Lattice gas on the trellis lattice, with V₁, V₂, V₂′, V₃ and V₅

The infinite trellis lattice has sites (0,0), (0,1), repeated with periods (2,0) and (1,2), with metric R² = x² + 3y². Each site has an occupation n = 0 or 1, and H = Σ V nᵢnⱼ, counting each pair once, with couplings labelled by symmetry class.

class | R² | example | pairs per site
1 | 3 | (0,0) to (0,1) | 1/2
2 | 4 | (1,−1) to (0,0) | 1
2′ | 4 | (0,0) to (2,0) | 1
3 | 7 | (0,0) to (2,1) | 1
5 | 13 | (0,0) to (1,2) | 2

Bound the least energy per site E₀ at each density θ from 0 to 1/2, for (V₁, V₂, V₂′, V₃, V₅) = (4, 3, 3, 1, 2), (10, 6, 5, 1, 1), (20, 15, 17, 4, 2) and (5, 3, 2, 2, 2).

With spatial averages θ = ⟨n⟩ and P = ⟨nᵢnⱼ⟩, the energy per site is E = (1/2)V₁P₁ + V₂P₂ + V₂′P₂′ + V₃P₃ + 2V₅P₅. An inequality that holds in every state of a small cluster can be averaged over all the cluster's symmetry images. That makes it a linear constraint on these moments in any configuration, periodic or not. Below, a, b, c, … are the values on a cluster's sites, in order, and brackets give the classes of their pairs. Coexisting domains of two structures attain the chord between their points (θ, E). Kanamori's method proves a chord to be E₀ by writing E minus the chord as a sum of nonnegative terms.

For (4, 3, 3, 1, 2), E = 2P₁ + 3P₂ + 3P₂′ + P₃ + 4P₅. A search of periodic cells suggests these structures, with moments (θ, P₁, P₂, P₂′, P₃, P₅):
I: the empty lattice; (0, 0, 0, 0, 0, 0); E = 0
II: particles only where 4x + y ≡ 0, 7 mod 10 (10-site cell); (1/5, 0, 0, 0, 0, 0); E = 0
III: particles only where 2x − 3y ≡ 0, 9 mod 16 (8-site cell); (1/4, 0, 0, 0, 1/8, 0); E = 1/8
IV: particles only where 2x + 3y ≡ 0, 1 mod 6 (6-site cell); (1/3, 0, 1/6, 0, 1/6, 0); E = 2/3
V: particles only where 4x + y ≡ 0, 1, 4, 7 mod 10 (10-site cell); (2/5, 1/5, 1/10, 0, 1/10, 1/10); E = 6/5
VI: particles only where 2x − y ≡ 0, 3 mod 8 (4-site cell); (1/2, 0, 1/4, 0, 1/2, 1/4); E = 9/4

Chord I–II is exact, as E = 2P₁ + 3P₂ + 3P₂′ + P₃ + 4P₅ ≥ 0.
On the 5-site cluster a (0,0), b (2,0), c (0,1), d (2,1), e (1,2) [ac, bd in class 1; ce, de in 2; ab, cd in 2′; ad, bc in 3; ae, be in 5], the integer N = a+b+c+d+e has ⟨N⟩ = 5θ and ⟨N²⟩ = 5θ + 4P₁ + 4P₂ + 4P₂′ + 4P₃ + 4P₅, so (N−1)(N−2) ≥ 0 gives L₁ = 1 − 5θ + 2P₁ + 2P₂ + 2P₂′ + 2P₃ + 2P₅ ≥ 0.
Chord II–III is exact, as E − ((5/2)θ − 1/2) = (1/2)L₁ + P₁ + 2P₂ + 2P₂′ + 3P₅ ≥ 0.
On the 4-site cluster a (0,0), b (0,1), c (−1,2), d (1,2) [ab in 1; bc, bd in 2; cd in 2′; ac, ad in 5], N = a+b+c+d has ⟨N⟩ = 4θ and ⟨N²⟩ = 4θ + 2P₁ + 4P₂ + 2P₂′ + 4P₅, so (N−1)(N−2) ≥ 0 gives L₂ = 1 − 4θ + P₁ + 2P₂ + P₂′ + 2P₅ ≥ 0.
Chord III–IV is exact, as E − ((13/2)θ − 3/2) = (1/2)L₁ + L₂ + P₂′ + P₅ ≥ 0.
On (1,−2), (0,0), (2,0) [bc in 2′; ab, ac in 5], (a+b+c−1)(a+b+c−2) ≥ 0 gives L₃ = 1 − 3θ + P₂′ + 2P₅ ≥ 0.
Chord IV–V is exact, as E − (8θ − 2) = (1/2)L₁ + L₂ + (1/2)L₃ + (1/2)P₂′ ≥ 0.
On the sites of L₁, N = a+b+c+d+e has ⟨N⟩ = 5θ and ⟨N²⟩ = 5θ + 4P₁ + 4P₂ + 4P₂′ + 4P₃ + 4P₅, so (N−2)(N−3) ≥ 0 gives L₄ = 3 − 10θ + 2P₁ + 2P₂ + 2P₂′ + 2P₃ + 2P₅ ≥ 0.
Chord V–VI is exact, as E − ((21/2)θ − 3) = L₂ + (1/2)L₃ + (1/2)L₄ + (1/2)P₂′ ≥ 0.

So at chemical potential μ the ground state has θ = 1/5 for 0 < μ < 5/2, θ = 1/4 for 5/2 < μ < 13/2, θ = 1/3 for 13/2 < μ < 8 and θ = 2/5 for 8 < μ < 21/2. A linear program at fixed θ also bounds E₀, starting from the range that the one-site moment leaves each term alone (Fréchet's inequalities). The table gives its bound at the θ of II, III, IV, V and VI as larger clusters are admitted, and the worst gap there, relative to the 1 by which VI beats a random arrangement with the same θ, which has E = 13/4.

θ | 1/5 | 1/4 | 1/3 | 2/5 | 1/2 | gap
each term alone (Fréchet) | 0 | 0 | 0 | 0 | 0 | 225%
plus L on ≤ 3 sites | 0 | 0 | 0 | 2/5 | 1 | 125%
plus L on ≤ 4 sites | 0 | 0 | 1/2 | 1 | 7/4 | 50%
plus L on ≤ 5 sites | 0 | 1/8 | 2/3 | 6/5 | 9/4 | 0

For (10, 6, 5, 1, 1), E = 5P₁ + 6P₂ + 5P₂′ + P₃ + 2P₅. The candidates are:
I: θ = 0, E = 0
II: θ = 1/5, E = 0
III: θ = 1/4, E = 1/8
VII: particles only where 2x − y ≡ 0, 1 mod 6 (6-site cell); (1/3, 0, 0, 0, 1/6, 1/6); E = 1/2
VI: θ = 1/2, E = 5/2

Chord I–II is exact, as E = 5P₁ + 6P₂ + 5P₂′ + P₃ + 2P₅ ≥ 0.
Chord II–III is exact, as E − ((5/2)θ − 1/2) = (1/2)L₁ + 4P₁ + 5P₂ + 4P₂′ + P₅ ≥ 0.
Chord III–VII is exact, as E − ((9/2)θ − 1) = (1/2)L₁ + (1/2)L₂ + (7/2)P₁ + 4P₂ + (7/2)P₂′ ≥ 0.
On (0,0), (2,1), (1,2) [bc in 2; ab in 3; ac in 5], (b+c−a)(b+c−a−1) ≥ 0 gives L₅ = θ + P₂ − P₃ − P₅ ≥ 0.
On the rectangle a (0,0), b (2,0), c (0,1), d (2,1) [ac, bd in 1; ab, cd in 2′; ad, bc in 3], N = a+b+c+d has ⟨N⟩ = 4θ and ⟨N²⟩ = 4θ + 4P₁ + 4P₂′ + 4P₃, so (N−1)(N−2) ≥ 0 gives L₆ = 1 − 4θ + 2P₁ + 2P₂′ + 2P₃ ≥ 0.
Chord VII–VI is exact, as E − (12θ − 7/2) = 2L₂ + 2L₅ + (3/2)L₆ ≥ 0.
So θ = 1/5 for 0 < μ < 5/2, θ = 1/4 for 5/2 < μ < 9/2 and θ = 1/3 for 9/2 < μ < 12. At θ = 1/2 the linear program's bound, with Fréchet's inequalities always kept, drops from 5/2 to 3/2 without L₅. No other single L matters there.

For (20, 15, 17, 4, 2), E = 10P₁ + 15P₂ + 17P₂′ + 4P₃ + 4P₅. The candidates are:
I: θ = 0, E = 0
II: θ = 1/5, E = 0
VII: θ = 1/3, E = 4/3
VI: θ = 1/2, E = 27/4

Chord I–II is exact, as E = 10P₁ + 15P₂ + 17P₂′ + 4P₃ + 4P₅ ≥ 0.
Chord II–VII is exact, as E − (10θ − 2) = 2L₁ + 6P₁ + 11P₂ + 13P₂′ ≥ 0.
On (1,−1), (0,0), (2,0) [ab, ac in 2; bc in 2′], (a+b+c−1)(a+b+c−2) ≥ 0 gives L₇ = 1 − 3θ + 2P₂ + P₂′ ≥ 0.
Chord VII–VI is exact, as E − ((65/2)θ − 19/2) = (10/3)L₂ + (8/3)L₅ + (10/3)L₆ + (17/6)L₇ + (25/6)P₂′ ≥ 0.
So θ = 1/5 for 0 < μ < 10 and θ = 1/3 for 10 < μ < 65/2.

For (5, 3, 2, 2, 2), E = (5/2)P₁ + 3P₂ + 2P₂′ + 2P₃ + 4P₅. The candidates are:
I: θ = 0, E = 0
II: θ = 1/5, E = 0
VIII: particles only where y ≡ 0 mod 3 (6-site cell); (1/3, 0, 0, 1/3, 0, 0); E = 2/3
IX: particles only where 4x + y ≡ 0, 2, 7, 9 mod 10 (10-site cell); (2/5, 0, 1/10, 1/5, 1/10, 1/10); E = 13/10
X: particles only where x + y ≡ 0 mod 2 (4-site cell); (1/2, 0, 1/2, 1/2, 0, 0); E = 5/2

Chord I–II is exact, as E = (5/2)P₁ + 3P₂ + 2P₂′ + 2P₃ + 4P₅ ≥ 0.
Chord II–VIII is exact, as E − (5θ − 1) = L₁ + (1/2)P₁ + P₂ + 2P₅ ≥ 0.
On (0,0), (0,1), (1,2) [ab in 1; bc in 2; ac in 5], (a+b+c−1)(a+b+c−2) ≥ 0 gives L₈ = 1 − 3θ + P₁ + P₂ + P₅ ≥ 0.
On a (1,−1), b (0,0), c (2,0), d (0,1), e (2,1), f (1,2), add these lines, whose means follow the arrows:
  −6(a + f) − 8(b + c + d + e) → −44θ
  4(bd + ce) → 8P₁
  3(ab + ac + df + ef) → 12P₂
  4(bc + de) → 8P₂′
  4(be + cd) → 8P₃
  5(ad + ae + bf + cf) → 20P₅
Over 2⁶ states the least sum is −12, so L₉ = 3 − 11θ + 2P₁ + 3P₂ + 2P₂′ + 2P₃ + 5P₅ ≥ 0.
Chord VIII–IX is exact, as E − ((19/2)θ − 5/2) = (1/2)L₁ + (1/2)L₈ + (1/2)L₉ ≥ 0.
Chord IX–X is exact, as E − (12θ − 7/2) = (1/2)L₄ + (1/2)L₈ + (1/2)L₉ ≥ 0.
So θ = 1/5 for 0 < μ < 5, θ = 1/3 for 5 < μ < 19/2 and θ = 2/5 for 19/2 < μ < 12. At θ = 1/2 the linear program's bound drops from 5/2 to 7/3 without L₄, 19/8 without L₈ and 9/4 without L₉. No other single L matters there.

The searches whose results were kept took 0.2 s, with candidate clusters and inequalities already listed.